28 bosons on Haldane's sphere at 2l = 12 with softened Coulomb repulsion

N = 28 bosons share the 13 orbitals of one Landau level on a sphere, a finite shell with l = 6. That is the value 2l = (1/2) N − 2 of the Read–Rezayi ν = 2 state. With n_m the number of pairs of angular momentum 2l − m (m even), and Haldane's pseudopotentials V_m as coefficients,
H = 0.3918 n₀ + 0.2905 n₂ + 0.2448 n₄ + 0.2203 n₆ + 0.2061 n₈ + 0.1984 n₁₀ + 0.1953 n₁₂.
These are the rounded values for 1/√(r² + 4) (in units of e²/εℓ) in the n = 0 Landau level, with r the chord in magnetic lengths ℓ and radius √6. There is no neutralizing background. Bound the ground-state energy E.

Bounds are rounded outwards (lower ones down, upper ones up), and the certificate's constant down. Gaps come from the printed numbers.

The 7 numbers n_m ≥ 0 sum to 378. Spread evenly over the pair states they give 107.85, the mean energy of all 5.6×10⁹ states. The occupations 5 0 0 0 0 14 0 0 0 0 0 9 0 of the L_z orbitals give E ≤ 103.07. An unrestricted condensate (0.2 s) gives E ≤ 103.71. Gaps to the best upper bound are given as shares of the 4.78 gained below that mean.

Minimizing ⟨H⟩ over mean n_m, under conditions that every state obeys, bounds E from below. The rank-k density multipole has the square G_k = 28 + 2 Σ R_k(m) n_m ≥ 0, where the 6j symbol in R_k(m) = 13(−1)^m{6 6 12−m; 6 6 k} makes it a polynomial in x = (12 − m)(13 − m)/84 − 1: R₁ = x, R₂ = (84 x² + x − 28)/55.
With G₁ alone, the minimum 96.57 has n₂ ≈ 88.42 and n₄ ≈ 289.58, where R₁ ≈ 0.310, −0.143 and G₁ = 0. Dually, with rounded multipliers, every V_m ≥ 0.2592 + 0.1010 R₁, and Σ R_k n_m ≥ −14, so E ≥ 378·0.2592 − 14·0.1010 ≥ 96.56.
With G₁ and G₂ alone, the minimum 99.96 has n₂ ≈ 261.65, n₄ ≈ 24.93 and n₁₂ ≈ 91.42, where R₂ ≈ −0.357, −0.481, 1.000 and G₁ = G₂ = 0. Dually, again with rounded multipliers, every V_m ≥ 0.2687 + 0.0951 R₁ + 0.0216 R₂, so E ≥ 378·0.2687 − 14·0.1167 ≥ 99.93.
With G₁, …, G₃ alone, the minimum 101.50 has n₀ ≈ 43.57, n₂ ≈ 170.18, n₆ ≈ 80.66 and n₈ ≈ 83.59, where R₃ ≈ 0.393, −0.429, 0.455, 0.062 and G₁ = G₂ = G₃ = 0.
With G₁, …, G₄ alone, the minimum 101.56 has n₀ ≈ 46.61, n₂ ≈ 159.26, n₆ ≈ 127.91, n₈ ≈ 20.75 and n₁₂ ≈ 23.48, where R₄ ≈ 0.208, −0.034, −0.267, −0.367, 1.000 and G₁ = G₂ = G₃ = G₄ = 0.
Each row gives the bound, and the multipole that its minimum violates most, both from unrounded n_m.
conditions | E ≥ | gap | worst multipole | time
G_k, k ≤ 1 | 96.57 | 136% | G₂ = −313 | <1 ms
G_k, k ≤ 2 | 99.96 | 65% | G₃ = −370 | <1 ms
G_k, k ≤ 3 | 101.50 | 33% | G₄ = −70 | <1 ms
G_k, k ≤ 4 | 101.56 | 32% | all ≥ 0 | <1 ms
Onsager's choice, subtracting the potential's own multipole expansion, gives 101.50 (gap 33%).

A rounded certificate for the full linear program subtracts
0.0532 G₁ + 0.0176 G₂ + 0.0048 G₃ + 0.0009 G₄
from H, leaving the constant −2.14200 and pair energies ≥ 0.27430. So E ≥ 378·0.27430 − 2.14200 ≥ 101.54. The best trial state's excess of 1.53 over that sits, by unrounded values, in G₁ (63%), G₂ (25%) and G₃ (8%), with the other 4% in smaller terms. The unrounded certificate, which isn't printed, proves the stronger 101.56.

In all, 101.56 ≤ E ≤ 103.07, with the lower bound from the unrounded certificate.

The mean n_m at each optimum, and the structure factor from all the unrounded n_m (uncertified):
m | x | spread evenly | linear program | best trial
0 | 0.86 | 103.85 | 46.61 | 63.75
2 | 0.31 | 87.23 | 159.26 | 122.92
4 | −0.14 | 70.62 | 0 | 59.56
6 | −0.50 | 54.00 | 127.91 | 58.35
8 | −0.76 | 37.38 | 20.75 | 49.18
10 | −0.93 | 20.77 | 0 | 24.24
12 | −1.00 | 4.15 | 23.48 | 0
G_k/28 for k = 1, …, 12, linear program: 0, 0, 0, 0, 2.51, 10.41, 1.70, 1.59, 0.76, 6.44, 1.92, 3.30.
Best trial: 0.64, 0.76, 0.90, 1.37, 4.24, 3.69, 3.85, 2.72, 2.96, 2.56, 3.68, 2.97.

Adding ⟨H⟩ ≤ 103.07 and extremizing each quantity proves that every ground state has 46.60 ≤ ⟨n₀⟩ ≤ 96.51, 5.57 ≤ ⟨n₂⟩ ≤ 164.20, ⟨G₅⟩ ≤ 205.69 and G₁ ≤ 28.4. As L(L + 1) = 42 G₁, its angular momentum is L ≤ 34, out of a possible 168.